The Hartree–Fock weight in NCl⁻, from energy moments

NCl⁻ has a bond of 1.79 Å, with z pointing from N to Cl. Ĥ is the Coulomb Hamiltonian of 9 electrons (16 more are frozen) in 6 orbitals: 2π⁴ 7σ² 3π³ of Hartree–Fock (ROHF) in aug-cc-pVDZ, and the virtual combination with the largest summed exchange integrals with them. Its rounded integrals define a finite-basis problem, not the continuum one. Energies are in mEh, with totals counted from E(ROHF) = −513.858 Eh. The spin-averaged Fock levels are 2π −261/−242, 7σ −240 (57% on Cl), 3π −91/117 and 8σ 681 (68% on N). Percentages are uncertified weights of orbitals on atoms and, below, of vectors in excitations i → a of the ROHF determinant (only the largest are listed).

ψ is the lowest of 18 ²B₂ states (in C₂v), with energy E₀. Bound w = |⟨Φ|ψ⟩|², for the ROHF determinant Φ, from its Lanczos coefficients a_k (diagonal) and b_k, which encode its energy moments, and a sharp floor under the second level. Bounds are rounded outwards. Widths are taken from the printed bounds; other table entries, intermediate steps and diagnostics use unrounded values.

As exceptions, (V/D)², the share of the variance and the share of the slack come from the printed numbers.

The second ²B₂ level (90% 2π → 3π), rounded down, is β = 304. A verified Cholesky factorization of Ĥ − β plus a rank-one term proves that only ψ lies below it (this step needs the whole matrix, and is not timed below). So w is Φ's whole weight below 304. These are the heaviest excitations in ψ, each with the norm V and mean energy D of its part of ĤΦ, and the first-order weight (V/D)² (all uncertified):
excitation | coupling V | energy D | (V/D)² | weight in ψ
7σ² → 8σ² | 136 | 1242 | 0.012 | 0.011
2π 7σ → 3π 8σ | 53 | 1246 | 0.0018 | 0.0022
2π → 3π | 0 | – | 0 | 0.00077
3π² → 8σ² | 23 | 743 | 0.00096 | 0.00069
7σ → 8σ | 7 | 501 | 0.00020 | 0.00044

Their V² make up 98% of the variance, b₁² = 149.77². With a₁ = 0, Cantelli's inequality gives w ≥ 304²/(304² + 149.77²) ≈ 0.804. Next, a₂ = 1279.52, so the Ritz values are 639.76 ∓ √(639.76² + 149.77²) = −17.30 and 1296.82. As E₀ is below the first, averaging (Ĥ − 1296.82)² in Φ gives w ≤ (149.77² + 1296.82²)/1314.12² ≈ 0.987 (Gauss). For the other side, the pivots of the Lanczos matrix minus β start from d₁ = −304, with d₂ = 1279.52 − 304 + 149.77²/304 = 1049.3. Closing the chain with a* = β + b₂²/d₂ = 304 + 257.04²/1049.3 = 367.0 makes β an eigenvalue, with the levels −19.9, 304 and 1362.4 (Gauss–Radau) and the lowest eigenvector (1, −0.1327, 0.0882). No spectrum with these moments has less weight below β (Chebyshev–Markov–Stieltjes), so w ≥ 1/(1 + 0.1327² + 0.0882²) ≈ 0.975.

Repeating this for 7 steps (0.6 ms to find a_k and b_k), the lowest levels also enclose E₀ (Lehmann, Ritz). The last column uses the uncertified w = 0.98425:
k | a_k | b_k | d_k | a* | E₀ ≥ | E₀ ≤ | w ≥ | w ≤ | width/(1 − w)
1 | 0 | 150 | −304 | 230 | −73.8 | 0 | 0.804 | 1 | 12
2 | 1280 | 257 | 1049 | 367 | −19.9 | −17.2 | 0.975 | 0.987 | 0.76
3 | 1539 | 687 | 1172 | 707 | −18.32 | −17.87 | 0.9830 | 0.9856 | 0.17
4 | 1146 | 375 | 440 | 624 | −18.160 | −18.086 | 0.98407 | 0.98468 | 0.039
5 | 1234 | 781 | 610 | 1304 | −18.143 | −18.118 | 0.98422 | 0.98446 | 0.015
6 | 1686 | 636 | 382 | 1364 | −18.1398 | −18.1343 | 0.984244 | 0.984312 | 0.0043
7 | 1569 | 266 | 206 | 648 | −18.1393 | −18.1388 | 0.9842505 | 0.9842570 | 0.00041

At k = 3, 48% of the slack is in the lower bound, whose spectrum puts 0.0037 at 304. The true second level has 0.0012, and the heaviest excited levels have 0.0012 at 305 (90% 2π → 3π), 0.0013 at 722 (75% 3π² → 8σ²) and 0.011 at 1273 (91% 7σ² → 8σ²), uncertified. Lowering β to 143 or 46 would leave w ≥ 0.9776 or 0.945. Knowing E₀ = −18.14 would give Eckart's w ≥ 304/322.14 ≈ 0.943, and Gordon's w ≤ 1/(1 + (18.14/149.77)²) ≈ 0.986, and then [0.9830, 0.9848] at k = 2, [0.98403, 0.98436] at k = 3 and [0.984234, 0.984280] at k = 4.